Two bosons and an impurity in a one-dimensional trap

Two identical bosons A of mass 2 and an atom B of mass 1 move on a continuous line, each in a harmonic trap with ħ = ω = 1. Pairs repel by gδ(x − x′), with g(AA) = 1 and g(AB) = 10. E is the second level of odd parity of the internal motion, without the centre of mass's ½.

Bounds are rounded outwards (lower ones down, upper ones up). Gaps come from the printed numbers.

In mass-scaled coordinates this is a plane oscillator, where a pair of reduced mass μ makes a δ line of strength γ = g√μ: 1√1 = 1.0000 for AA and 10√(2/3) = 8.1650 for AB. Each ordering fills a wedge of angle φ, with cos²φ = 1 × (2/3)/2² = 1/6 (65.905°) for AAB and cos²φ = (2/3) × (2/3)/1² = 4/9 (48.190°) for ABA. Free levels are 2, 4, 4, 6, 6, 6, 8, 8, …, and hard cores on all three pairs give 3 + 180°/65.905° in AAB, so 4 ≤ E ≤ 5.732.

In the free states with (3, 0) and (1, 2) quanta along and across AA, √π V = 1.0000 × [[1, 0], [0, 1/2]] + 2 × 8.1650 × [[0.1782, −0.1403], [−0.1403, 77/144]] ≈ [[3.910, −2.291], [−2.291, 9.232]], with eigenvalues 3.060 and 10.082, so first order estimates 4 + 3.060/√π = 5.726.

Weinstein weakens each line by letting it act on only n Hermite modes. With G their free resolvent, each negative eigenvalue of 1/γ + G(ε) is a level lifted above ε. Take ε = 4.13 and the mode x exp(−x²/2), which leaves 2.63 for the motion across. On one line G = Γ(−1.065)/2Γ(−0.565) = −2.0879. Between lines whose directions differ by θ, √π G = Σⱼ C(2j, j) 4⁻ʲ cos²ʲ⁻¹θ (cos²θ − 2j sin²θ)/(2j + 2 − ε):
AA and AB, θ = 65.905°: √(1/6) × [−1/2.13 + (3/4)/0.13 − (19/96)/1.87 − (145/3456)/3.87 − 0.00823/5.87 + …], so the whole series gives G = 1.1934
AB and the other AB, θ = 180° − 48.190°: −√(4/9) × [−1/2.13 + (1/3)/0.13 − (8/27)/1.87 − (130/729)/3.87 − (70/729)/5.87 + …], so G = −0.7008.
On AA and the normalized sum of the AB modes (whose coupling to AA gains √2), 1/γ + G = [[1.0000 − 2.0879, 1.6877], [1.6877, 0.1225 − 2.0879 − 0.7008]], with eigenvalues −3.74 and −0.014. Of three free levels under 4.13, one can stay, so E ≥ 4.13. At 4.18, [[−0.475, 1.168], [1.168, −1.787]] lifts one of three, too few.

Rayleigh–Ritz with polynomials in each wedge's polar coordinates gives upper bounds. Gaps are relative to the shift from 4, about 0.712.
n | trial functions | lower | upper | gap | time
1 | hard cores | 4.13 | 5.74 | 226% | 80 ms
2 | 12 | 4.69 | 5.51 | 115% | 90 ms
4 | 40 | 4.7108 | 4.7124 | 0.22% | 0.10 s
8 | 84 | 4.71200 | 4.71228 | 0.039% | 0.13 s
16 | 180 | 4.712205 | 4.712265 | 0.0084% | 0.24 s
32 | 288 | 4.712250 | 4.712265 | 0.0021% | 0.73 s
So 4.712250 ≤ E ≤ 4.712265. Eight modes give 4.277 without AA (whose trial ⟨V⟩ is 0.310) and 4.254 without AB (whose trial ⟨V⟩ is 0.072).

The same methods enclose the other low levels of this symmetry.
level | free | bounds (lower at n = 8) | all cores hard
lowest | 2 | [2.782991, 2.783077] | 1 + 180°/65.905° ≈ 3.731 in AAB
third | 4 | [5.345309, 5.345315] | 1 + 360°/65.905° ≈ 6.462 in AAB
fourth | 6 | [6.66289, 6.66346] | 5 + 180°/65.905° ≈ 7.731 in AAB
fifth | 6 | [7.306701, 7.306726] | 3 + 360°/65.905° ≈ 8.462 in AAB
sixth | 6 | [7.799668, 7.799672] | 1 + 360°/48.190° ≈ 8.470 in ABA

Scaling all couplings:
g(AA), g(AB) | lower at n = 16 | upper
0.1, 1 | 4.1439538 | 4.1439548
0.5, 5 | 4.474747 | 4.474776
2, 20 | 4.995287 | 4.995359
10, 100 | 5.525757 | 5.525816